An acceptor in a spherical valence band under uniaxial strain

The Luttinger parameters are γ₁ = 1 and γ₂ = γ₃ = 0.2. With spin-3/2 matrices J, in effective atomic units, H = 0.75p² − 0.2(p·J)² − J_z² − 1/r. Enclose E, the lowest level with F_z = L_z + J_z = 3/2 and odd parity, in the 3D continuum.

Bounds are rounded outwards (lower ones down, upper ones up), and each ε up to which W ≥ 0 is proved is rounded down. Gaps and percentages come from the printed numbers.

The bands' inverse masses are 0.6 and 1.4. At p = 0 the states J_z = 3/2, 1/2, −1/2, −3/2 have energies −2.25, −0.25, −0.25 and −2.25, so the lowest edge is E₀ = −2.25. The kinetic energy is ½p·Gp for a 12×12 matrix G, whose symmetric choice has eigenvalues 0.2 (×4), 1.2 (×6) and 2 (×2). The momenta commute, so 0.4iε_abc J_c can be added to G_ab for free, which makes them 0.6 (×10) and 3 (×2).

The kinetic energy is at least 0.3p², and the sector's lowest Coulomb level has n = 2, so E ≥ −1/(2·0.6·2²) − 2.25 ≥ −2.4584. From above, the trial function r e^(−λr) with nℓ, m, spin = 2p, 0, 3/2 has ⟨H⟩ = 0.42λ² − 0.5λ − 2.25, and λ = 0.6 gives E ≤ −2.3988.

To prove E ≥ ε, show that H − ε has no negative eigenvalue. For a share t of the kinetic energy, write H − ε = [t(p² + λ²)/2 − 1/r] + W. The bracket is diagonal in the Sturmians, which are Coulomb functions with the common exponent λ and ⟨1/r⟩ = 1. Its entries are tλn − 1, with n = radial nodes + ℓ + 1, so only the first few are negative. W is a sum of squares ‖Xψ‖². Projecting each Xψ on a few Sturmians can only lower it, and leaves a finite matrix (Bazley–Fox).

Now every square is projected on n ≤ N + 1 and ℓ ≤ max ℓ + 1. The upper bound is Rayleigh–Ritz's on n ≤ N, with its own λ, and both are checked in interval arithmetic.
N | max ℓ | functions | λ | t | lower | upper | gap/binding | seconds, given λ
2 | 1 | 2 | 0.75 | 0.59 | −2.424 | −2.3994 | 0.16 | 0.07
3 | 2 | 4 | 0.75 | 0.57 | −2.4124 | −2.3999 | 0.079 | 0.07
4 | 3 | 10 | 1 | 0.31 | −2.4090 | −2.40683 | 0.014 | 0.08
6 | 5 | 26 | 1 | 0.31 | −2.40796 | −2.407747 | 0.0013 | 0.09
8 | 6 | 46 | 1.2 | 0.21 | −2.407852 | −2.407817 | 2.2e-4 | 0.1
11 | 7 | 92 | 1.2 | 0.21 | −2.4078348 | −2.40782883 | 3.8e-5 | 0.1
15 | 8 | 148 | 1.5 | 0.14 | −2.40783029 | −2.40782957 | 4.6e-6 | 0.2
21 | 9 | 280 | 2 | 0.078 | −2.407829777 | −2.407829721 | 3.5e-7 | 0.4
The binding energy obeys 0.157829721 ≤ E₀ − E ≤ 0.157829777, and relative gaps use its lower end. The earlier lower bound falls short of the best upper one by 32% (heaviest mass).

At N = 11 and ε = −2.4078348, W = ½p·(G − 0.21)p + diag(0.0066348, 2.0066348, 2.0066348, 0.0066348).

Keeping only the lowest angular momenta, at N = 11 and the same λ, with t searched afresh:
max ℓ | its weight in ψ at N = 21 (uncertified) | lower | upper
1 | 0.9732 | −2.428 | −2.4000
3 | 0.0263 | −2.40819 | −2.40764
5 | 4.3e-4 | −2.4078395 | −2.4078259

At N = 11 and λ = 1.2, a small t leaves more Sturmians with tλn < 1, and a large t makes W ≥ 0 fail sooner:
t | 1/(tλ) | W ≥ 0 is proved up to ε = | lower
0.02 | 41.7 | −2.2644 | none found
0.05 | 16.7 | −2.2860 | none found
0.1 | 8.33 | −2.3220 | −2.4078380
0.21 | 3.97 | −2.4012 | −2.4078348
0.4 | 2.08 | −2.5380 | −2.539

The best Ritz function's moments (uncertified), with the first trial's in brackets, are ⟨1/r⟩ ≈ 0.321 (0.300), ⟨r⟩ ≈ 3.93 (4.17), ⟨p²⟩ ≈ 0.428 (0.360), ⟨J_z⟩ ≈ 1.50 (1.50) and ⟨J_z²⟩ ≈ 2.25 (2.25).

Other levels, bounded the same way:
sector | level | lower | upper | level − E ≥ | ≤
F_z = 3/2, even | 1 | −2.79610 | −2.79605 | −0.38828 | −0.38822
F_z = 1/2, even | 1 | −2.31152 | −2.31150 | 0.09630 | 0.09633
F_z = 1/2, odd | 1 | −2.37012 | −2.37011 | 0.03770 | 0.03772

The sector's lowest level of H + gJ_z² is concave in g, and its slope is the mean ⟨J_z²⟩. So the chords between lower bounds at ±g and E ≤ −2.407829721 enclose that mean.
g | lower at g | lower at −g | mean ≥ | ≤
0.3 | −1.733916452 | −3.082190240 | 2.2463 | 2.2479
0.03 | −2.340412334 | −2.475251381 | 2.24724 | 2.24739
0.003 | −2.401087840 | −2.414571756 | 2.247293 | 2.247345